Order of two Bloch levels at Γ in an orthorhombic lattice with space group Pnc2

A particle in the infinite continuum has H = −∇² + V, with

V = 0.8 C₁ + C₂ + C₃ + 1.5 C₄
C₁ = cos x
C₂ = cos y cos z
C₃ = sin x sin y
C₄ = cos x cos y sin z

The coordinates are the phases bᵢ·r of the cell's reciprocal basis, so ∇² = ∂x² + 1.5∂y² + 0.5∂z², with energies in units of ħ²b₁²/2m. Reciprocal vectors G = (h, j, l) have integer entries, and |G|² = h² + 1.5j² + 0.5l².

At Bloch vector k = (0, 0, 0), sector A is even under (x, y, z) → (−x, y + π, z + π) and (x, −y + π, z + π). Sector B is even under (x, −y + π, z + π), and odd under (−x, y + π, z + π). Bound their lowest levels, E_A and E_B, and Δ = E_B − E_A.

Bounds are rounded outwards (lower ones down, upper ones up). Percentages, and bounds on Δ for this V, come from the printed numbers.

Term by term V ≥ −(0.8×1 + 1×1 + 1×1 + 1.5×1) = −4.3, and subdividing the cell proves V ≥ v = −2.61.

Sector A has symmetrized waves of kinetic energy 0, 1, 2, …, of which ten are needed.

function | kinetic energy t | mean square
f₁ = 1 | 0 | 1
f₂ = cos x | 1 | 1/2
f₃ = cos y cos z | 2 | 1/4
f₄ = cos y sin z | 2 | 1/4
f₅ = sin x sin y | 2.5 | 1/4
f₆ = cos x cos y cos z | 3 | 1/8
f₇ = cos x cos y sin z | 3 | 1/8
f₈ = cos 2x | 4 | 1/2
f₉ = sin 2x sin y | 5.5 | 1/4
f₁₀ = cos 2x cos y sin z | 6 | 1/8

C₁f₁ = f₂
C₂f₁ = f₃
C₃f₁ = f₅
C₄f₁ = f₇
Vf₁ = 0.8 f₂ + f₃ + f₅ + 1.5 f₇
C₁f₂ = (1/2) f₁ + (1/2) f₈
C₂f₂ = f₆
C₃f₂ = (1/2) f₉
C₄f₂ = (1/2) f₄ + (1/2) f₁₀
Vf₂ = 0.4 f₁ + 0.75 f₄ + f₆ + 0.4 f₈ + 0.5 f₉ + 0.75 f₁₀

So f₁ has energy θ = 0, and squared couplings (after normalization) w₂ = 0.8²/2 = 0.32, w₃ = 1²/4 = 0.25, w₅ = 1²/4 = 0.25 and w₇ = 1.5²/8 = 0.28125. Orthogonal to f₁ and f₂, H ≥ t + v ≥ 2 − 2.61 = −0.61. So E = −1.15 is a lower bound if the Schur complement of H − E on f₁ and f₂ is nonnegative. Each other function lowers that by at most the product of its couplings over t + v − E, which leaves [[a, b], [b, c]], with
a = 1.15 − 0.25/0.54 − 0.25/1.04 − 0.28125/1.54 ≥ 0.264
c = 1.075 − 0.140625/0.54 − 0.125/1.54 − 0.08/2.54 − 0.0625/4.04 − 0.0703125/4.54 ≥ 0.67
b = 0.4
As a > 0 and ac ≥ b², E_A ≥ −1.15. From above, f₁ + u f₂ has energy (0.8 u + 0.5 u²)/(1 + 0.5 u²), and u = −0.64 gives E_A ≤ −0.25.

Sector B starts at t = 1, 1.5, 2.5, …, of which ten are needed.

function | t | mean square
g₁ = sin x | 1 | 1/2
g₂ = sin y | 1.5 | 1/2
g₃ = cos x sin y | 2.5 | 1/4
g₄ = sin x cos y cos z | 3 | 1/8
g₅ = sin 2x | 4 | 1/2
g₆ = cos 2x sin y | 5.5 | 1/4
g₇ = sin 2x cos y sin z | 6 | 1/8
g₈ = sin 2y cos z | 6.5 | 1/4
g₉ = sin x cos 2y | 7 | 1/4
g₁₀ = cos x sin 2y sin z | 7.5 | 1/8

C₁g₁ = (1/2) g₅
C₂g₁ = g₄
C₃g₁ = (1/2) g₂ − (1/2) g₆
C₄g₁ = (1/2) g₇
Vg₁ = 0.5 g₂ + g₄ + 0.4 g₅ − 0.5 g₆ + 0.75 g₇
C₁g₂ = g₃
C₂g₂ = (1/2) g₈
C₃g₂ = (1/2) g₁ − (1/2) g₉
C₄g₂ = (1/2) g₁₀
Vg₂ = 0.5 g₁ + 0.8 g₃ + 0.5 g₈ − 0.5 g₉ + 0.75 g₁₀

Here θ = 1, and w₂ = 0.5² = 0.25, w₄ = 1²/4 = 0.25, w₅ = 0.4² = 0.16, w₆ = 0.5²/2 = 0.125 and w₇ = 0.75²/4 = 0.140625. Keeping g₁ and g₂, with E = −0.34 below 2.5 − 2.61:
a = 1.34 − 0.25/0.73 − 0.16/1.73 − 0.125/3.23 − 0.140625/3.73 ≥ 0.828
c = 1.84 − 0.32/0.23 − 0.125/4.23 − 0.125/4.73 − 0.140625/5.23 ≥ 0.365
b = 0.5
As a > 0 and ac ≥ b², E_B ≥ −0.34. From above, g₁ + u g₂ has energy (1 + u + 1.5 u²)/(1 + u²), and u = −0.62 gives E_B ≤ 0.70.

So far −0.09 ≤ Δ ≤ 1.85, which leaves the order open. Now let P project on a sector's n functions of least kinetic energy, listed above or not. Ritz's upper bound ignores the rest. Schur's lower bound keeps the couplings to them, but lowers V to −2.61 among them. Aronszajn's lowers W = V + 2.61 ≥ 0 to WP(PWP)⁻¹PW, and also bounds the second level, which Temple's inequality needs.

sector | n | Ritz (upper) | Schur | Aronszajn | Temple | (upper − best lower)/splitting | time
A | 1 | 0.00 | −1.85 | −1.69 | no bound | 162% | 5 ms
A | 6 | −0.36 | −0.95 | −0.83 | −2.43 | 45% | 4 ms
A | 14 | −0.549 | −0.585 | −0.581 | −0.663 | 3.1% | 4 ms
A | 33 | −0.5683 | −0.5723 | −0.5720 | −0.5912 | 0.35% | 6 ms
A | 78 | −0.571271 | −0.571329 | −0.571328 | −0.571905 | 0.0055% | 17 ms
A | 183 | −0.57132031 | −0.57132041 | −0.57132041 | −0.57132210 | 9.6×10⁻⁶% | 67 ms
B | 1 | 1.00 | −1.24 | −1.14 | no bound | 205% | 3 ms
B | 3 | 0.64 | −0.02 | 0.07 | no bound | 55% | 3 ms
B | 7 | 0.57 | 0.32 | 0.36 | −0.86 | 20% | 5 ms
B | 17 | 0.494 | 0.459 | 0.461 | 0.346 | 3.2% | 4 ms
B | 43 | 0.4731 | 0.4718 | 0.4719 | 0.4622 | 0.12% | 9 ms
B | 97 | 0.4721487 | 0.4721410 | 0.4721411 | 0.4720046 | 0.00073% | 22 ms

Hence 1.04346141 ≤ Δ ≤ 1.04346911, and A is lower. Among all the levels at this k (uncertified), E_A is band 1 and E_B is band 4.

First-order perturbation theory gives Δ = 1. Second order gives 0 − 0.32/1 − 0.25/2 − 0.25/2.5 − 0.28125/3 ≈ −0.639 for A, which is provably too low, by about 6.5% of |Δ|. For B it gives 1 − 0.25/0.5 − 0.25/2 − 0.16/3 − 0.125/4.5 − 0.140625/5 ≈ 0.266, which is provably too low, by about 20% of |Δ|.

With λV in place of V, the two unrounded second-order sums predict Δ ≈ 1 − 0.09549 λ².

λ | predicted | certified Δ
−1 | 0.905 | [1.04, 1.05]
0.25 | 0.994 | [0.995, 0.996]
0.5 | 0.976 | [0.992, 0.993]
1 | 0.905 | [1.04, 1.05]
2 | 0.618 | [1.35, 1.36]
4 | −0.528 | [2.19, 2.20]